TM gap above band 4 of a square photonic crystal of square rods, with plane group p4mm

Light in the plane of an infinite crystal obeys −∇²E = (2πν)² εE, for the field perpendicular to the plane, where ν is 1 over the vacuum wavelength. The cell is spanned by perpendicular vectors of length 1. With centres in fractional coordinates, ε = 9 in squares of side 0.24 (parallel to the axes) centred at (1/4, 1/4), (1/4, 3/4), (3/4, 1/4) and (3/4, 3/4); ε = 9 in a square of side 0.12 (parallel to the axes) centred at (0, 0); and ε = 1 elsewhere. Bound max ν₄(k) and min ν₅(k) over the Brillouin zone.

Bounds, including that on |k|, are rounded outwards (lower ones down, upper ones up). So are the percentages that bound gap/midgap, which come from the printed bounds on ν.

Wave vectors are listed in the reciprocal basis, so exp(2πi G·r) is periodic for integers G = (h, j), and |G|² = h² + j². The squares fill f = 4×0.24² ≈ 0.2304 and 0.12² ≈ 0.01440 of the cell. So ε has mean 2.958 and Fourier coefficients 8 × Σ f F S, where F is the product of sin x/x at x = π × side × each Cartesian component of G, and S is the mean of exp(−2πi G·r) over the centres. These are the first few, with each entry calculated from unrounded values:

G | G² | F | S | coefficient
(1, 0) | 1 | 0.908, 0.976 | 0, 1 | 0.112
(1, 1) | 2 | 0.824, 0.954 | 0, 1 | 0.110
(2, 0) | 4 | 0.662, 0.908 | −1, 1 | −1.115
(2, 1) | 5 | 0.601, 0.887 | 0, 1 | 0.102
(2, 2) | 8 | 0.438, 0.824 | 1, 1 | 0.902
(3, 0) | 9 | 0.341, 0.800 | 0, 1 | 0.092
(3, 1) | 10 | 0.309, 0.781 | 0, 1 | 0.090

Write [g] for a function's matrix in the kept plane waves. Ritz's method, with [ε], gives upper bounds. By Cauchy–Schwarz, multiplication by a positive g is at least the operator that is [1/g]⁻¹ on those waves and 0 on the rest. Apply that to g = c − ε, with a constant c > 9. The omitted waves then decouple and see ε = c. So replacing [ε] by c − [1/g]⁻¹ gives lower bounds, so long as each omitted wave has |k + G|² ≥ cν².

Symmetry and time reversal leave 1/8 of the zone, a triangle with corners Γ = (0, 0), X = (1/2, 0) and M = (1/2, 1/2). There |k| ≤ 0.7072, so c = (least omitted |G| − 0.7072)²/0.79², rounded down, serves up to ν = 0.79. Where a coarse search puts the edges:

waves | next G² | c | ν₄ at Γ | ν₅ at Γ | time
13 | 5 | 3.74 | ≤ 0.574, no lower bound | ≤ 0.676, no lower bound | 2 ms
45 | 16 | 17.3 | [0.541, 0.558] | [0.604, 0.655] | 6 ms
137 | 45 | 57.7 | [0.5540, 0.5570] | [0.6422, 0.6484] | 26 ms
349 | 113 | 157 | [0.55595, 0.55654] | [0.6461, 0.6477] | 0.3 s

With 349 waves, the symmetry points and corners have:

k | vacuum ν² | ν₄ | ν₅
Γ | 0, 1 (×4) | [0.555, 0.557] | [0.646, 0.648]
X | 1/4 (×2), 5/4 (×4) | [0.506, 0.507] | [0.699, 0.702]
M | 1/2 (×4), 5/2 (×8) | [0.390, 0.392] | [0.741, 0.743]

The quadratic form is convex in k. So on a triangle, the top Ritz value in the centre's four lowest states is greatest at a corner, and bounds ν₄ from above. Five triangles give ν₄ ≤ 0.5602:

corners | its ν there
Γ, (1/8, 0), (1/8, 1/8) | 0.5602, 0.5536, 0.5512
(1/8, 0), (1/4, 0), (1/8, 1/8) | 0.5538, 0.5435, 0.5508
(1/8, 1/8), (1/4, 0), (1/4, 1/4) | 0.5498, 0.5483, 0.5253
(1/4, 0), X, (1/4, 1/4) | 0.5471, 0.5171, 0.5298
(1/4, 1/4), X, M | 0.5233, 0.5505, 0.4185

For ν₅, take the lower-bound form, replace it by its tangent in k at the centre, and add a large penalty, of rank four, on its own four lowest states there. The least eigenvalue is then at most ν₅², and concave in k, so it's least at a corner. Five triangles give ν₅ ≥ 0.6398:

corners | its ν there
Γ, (1/8, 0), (1/8, 1/8) | 0.6398, 0.6528, 0.6588
(1/8, 0), (1/4, 0), (1/8, 1/8) | 0.6531, 0.6698, 0.6589
(1/8, 1/8), (1/4, 0), (1/4, 1/4) | 0.6613, 0.6614, 0.6943
(1/4, 0), X, (1/4, 1/4) | 0.6667, 0.6886, 0.6857
(1/4, 1/4), X, M | 0.6940, 0.6646, 0.7257

Now bisect the worst cell repeatedly, each half keeping its parent's bound if that is better.

triangles | max ν₄ ≤ | min ν₅ ≥ | gap/midgap ≥ | time
1 + 1 | 0.6125 | 0.5797 | not proved | 76 ms
5 + 5 | 0.5602 | 0.6398 | 13.2% | 0.5 s
20 + 20 | 0.5566 | 0.6461 | 14.8% | 2.0 s

So 0.5566 < ν < 0.6461 has no TM mode. Conversely ν₄ ≥ 0.55595 at Γ and ν₅ ≤ 0.6477 there too, which encloses both edges and limits the ratio to 15.3%. Before rounding, the cutoff's uncertainty in those two levels makes up nearly all of the enclosures' combined width. Those two Ritz states hold 96% and 72% of their electric energy where ε = 9.

TE modes fill this gap: band 2 runs from below 0.41 at X to above 0.702 at Γ.

With 145 waves and other sizes:

side | max ν₄ | min ν₅
0.21, 0.09 | [0.586, 0.593] | [0.727, 0.739]
0.23, 0.11 | [0.562, 0.568] | [0.666, 0.677]
0.25, 0.13 | [0.543, 0.548] | [0.613, 0.622]
0.27, 0.15 | [0.527, 0.531] | [0.566, 0.575]

Raising ε anywhere lowers every frequency, so 0.568 < ν < 0.613 stays free of TM modes even if each side errs independently by up to 0.01.